An electron in a nanocrystal of cubic symmetry with 32 facets

In nm, the crystal is cut out by x + y + z ≤ 10 and 3x + y + z ≤ 21, with their images under every permutation and sign change of x, y and z. Bound the lowest eigenvalue λ of the continuum −∇² with hard walls, and the confinement energy 38.1λ/m meV for an effective mass of m = 0.2 electron masses.

Bounds are rounded outwards (lower ones down, upper ones up). Gaps, percentages and energies in meV come from the printed bounds.

facet | copies | corners | area | distance from (0, 0, 0) | copies×area/distance
x + y + z = 10 | 8 | (11/2, 9/2, 0), (9/2, 11/2, 0), (0, 11/2, 9/2), (0, 9/2, 11/2), (9/2, 0, 11/2), (11/2, 0, 9/2) | 157√3/8 | 10√3/3 | 471/10
3x + y + z = 21 | 24 | (7, 0, 0), (11/2, 9/2, 0), (11/2, 0, 9/2) | 27√11/8 | 21√11/11 | 297/7

The volume is 1570/3 + 567 = 3271/3, and a ball of that volume has a lower level (Faber–Krahn), so λ ≥ 0.2420. A trial state that is constant on scaled copies of the surface gives λ ≤ π²Σ(area/distance)/(3×volume) ≈ π²×89.529/(3×1090.3), at most 0.2702.

The section at height z or −z has the area S = 146 − 16z − 2z²/3 for 0 ≤ z ≤ 9/2, 200 − 40z + 2z² for 9/2 ≤ z ≤ 11/2 and 882 − 252z + 18z² for 11/2 ≤ z ≤ 7. By Faber–Krahn in the plane it costs at least V = (2.4048255…)²π/S, so the lowest level of −f″ + Vf is a lower bound. With each slab's least V, integrate −f″ + Vf = 0.22f downwards from f(7) = 0:

down to z | largest S | V ≥ | −f′/f
6.8 | 0.7200 | 25.2 | 6.56
6.4 | 6.480 | 2.80 | 2.25
6 | 18.00 | 1.00 | 1.37
5.6 | 35.28 | 0.514 | 0.965
5.2 | 46.08 | 0.394 | 0.748
4.8 | 54.08 | 0.335 | 0.612
4.4 | 62.69 | 0.289 | 0.514
4 | 71.33 | 0.254 | 0.438
3.6 | 79.76 | 0.227 | 0.375
3.2 | 87.97 | 0.206 | 0.321
2.8 | 95.97 | 0.189 | 0.273
2.4 | 103.8 | 0.175 | 0.230
2 | 111.3 | 0.163 | 0.190
1.6 | 118.7 | 0.153 | 0.151
1.2 | 125.8 | 0.144 | 0.114
0.8 | 132.8 | 0.136 | 0.077
0.4 | 139.5 | 0.130 | 0.039
0 | 146.0 | 0.124 | 0.00066

With no node and f still growing at the middle, λ ≥ 0.22. Among states even under x → −x, y → −y and z → −z, Liu's Crouzeix–Raviart bound (10368 faces) puts the first two levels above 0.238 and 0.701. Given the second, Lehmann–Goerisch turns each Ritz upper bound into a lower one, here with polynomials on 54 tetrahedra:

degree | functions | lower | upper | gap/upper | time
2 | 88 | 0.2477 | 0.2516 | 1.6% | 20 ms
3 | 276 | 0.24899 | 0.24928 | 0.12% | 40 ms
4 | 632 | 0.249084 | 0.249162 | 0.031% | 80 ms
6 | 2064 | 0.249115 | 0.249130 | 0.0060% | 0.4 s

With 0.249115 ≤ λ ≤ 0.249130, the energy is 47.4564 to 47.4593 meV, of which Faber–Krahn proves 97% and the slices 88%. The lowest level that is odd under x → −x lies in [0.50757, 0.50780], by the same method, so it is 49.232 to 49.280 meV higher.